Temple and Schur bounds for Ni₅ as a ring of 5 with second-neighbour bonds

All 5 sites are Ni²⁺ (s = 1). H = Σ J Sᵢ·Sⱼ over 10 bonds (model values, cm⁻¹):
J = 20 on 1–2, 1–5, 2–3, 3–4, 4–5
J = 16 on 1–3, 2–4
J = 12 on 1–4, 2–5, 3–5
Bound E(S), the lowest energy of total spin S, and find the ground state's spin.

Bounds are rounded outwards (lower ones down, upper ones up), and the squared elements w and the terms of Schur's sum are rounded up. Errors and differences come from the printed numbers.

With S(…) summing spins, H is H₀ = 12 S₁·S₄ + 20 S₂·S₃ + 12 S(2,3)·S₅ + 20 S(1,4)·S(2,3,5) plus V = −4 S₁·S₃ − 4 S₂·S₄. If S(1,4), S(2,3) and S(2,3,5) have spins a, b and c, H₀ has Kambe's levels ε = −4 a(a+1) + 4 b(b+1) − 4 c(c+1) + 10 S(S+1) − 76. Piece by piece,
  −4 S₁·S₃ ≥ −4×1×1 = −4
  −4 S₂·S₄ ≥ −4×1×1 = −4
So V ≥ −4 − 4 = −8.

By Weyl, a sector's nth level is at least its nth ε − 8; ρ is this bound for n = 2. Its first Kambe state has ⟨H⟩ = η ≥ E, where each bond of V adds J × projection factors × the dot product of the groups it joins. V's squared elements w to other states follow from 6j symbols, and only nonzero ones are listed. Temple gives E ≥ η − Σw/(ρ − η) if η < ρ. The Schur complement gives E ≥ L if L < ρ and Σ w/(ε − 8 − L) ≤ η − L.

S = 0, 6 multiplets: (a, b, c) = (2, 1, 2) at ε = −116, (2, 2, 2) at −100, (1, 0, 1) at −92, (1, 1, 1) at −84, …
  η = −116 − 4×(1/2)×(1/4)×(−6) − 4×(1/4)×(1/2)×(−6) = −110, and ρ = −108.
  To (1, 0, 1) at −92: w = (−4 − 4)²×5/9 < 35.56
  To (1, 2, 1) at −68: w = (−4 − 4)²×1/144 < 0.4445
  Temple: E ≥ −110 − 36.0045/2 ≥ −128.01, worse than Weyl's −124.
  Schur: L = −112.8 works, as 35.56/12.8 + 0.4445/36.8 ≤ 2.779 + 0.013 = 2.792 ≤ 2.8.

S = 1, 15 multiplets: (a, b, c) = (2, 2, 3) at ε = −104, (2, 1, 2) at −96, (2, 0, 1) at −88, (1, 1, 2) at −80, …
  η = −104 − 4×(1/2)×(1/3)×(−8) − 4×(1/3)×(1/2)×(−8) = −280/3, between −93.334 and −93.333, and ρ = −104.
  To (1, 1, 2) at −80: w = (−4 − 4)²×7/20 = 22.4
  To (2, 2, 2) at −80: w = (−4 − 4)²×7/180 < 2.489
  Temple fails, as η ≥ ρ.
  Schur: L = −104.01 works, as 22.4/16.01 + 2.489/16.01 ≤ 1.4 + 0.156 = 1.556 ≤ 10.676. Only L < ρ stops L from rising, although V doesn't couple the first state to the second.

Diagonalization certifies −111.8664 ≤ E(0) ≤ −111.8663. Errors from that upper end, relative to η − E ≈ −110 + 111.8663 = 1.8663, with Schur and Ritz keeping the lowest Kambe states exactly:
  Weyl: ≥ −124 (650%)
  Temple: ≥ −128.01 (865%)
  1 to 2 states: ≥ −112.8 (50%), ≤ −110 (100%)
  3 to 4 states: ≥ −111.8757 (0.50%), ≤ −111.796 (3.8%)

For other spins Weyl gives E(2) ≥ −72 from (2, 2, 3), E(3) ≥ −12 from (2, 2, 3), E(4) ≥ 68 from (2, 2, 3), and no less for the rest. So S = 0 is lowest, by between −104.01 + 111.8663 = 7.8563 and −93.333 + 111.8664 = 18.5334 cm⁻¹.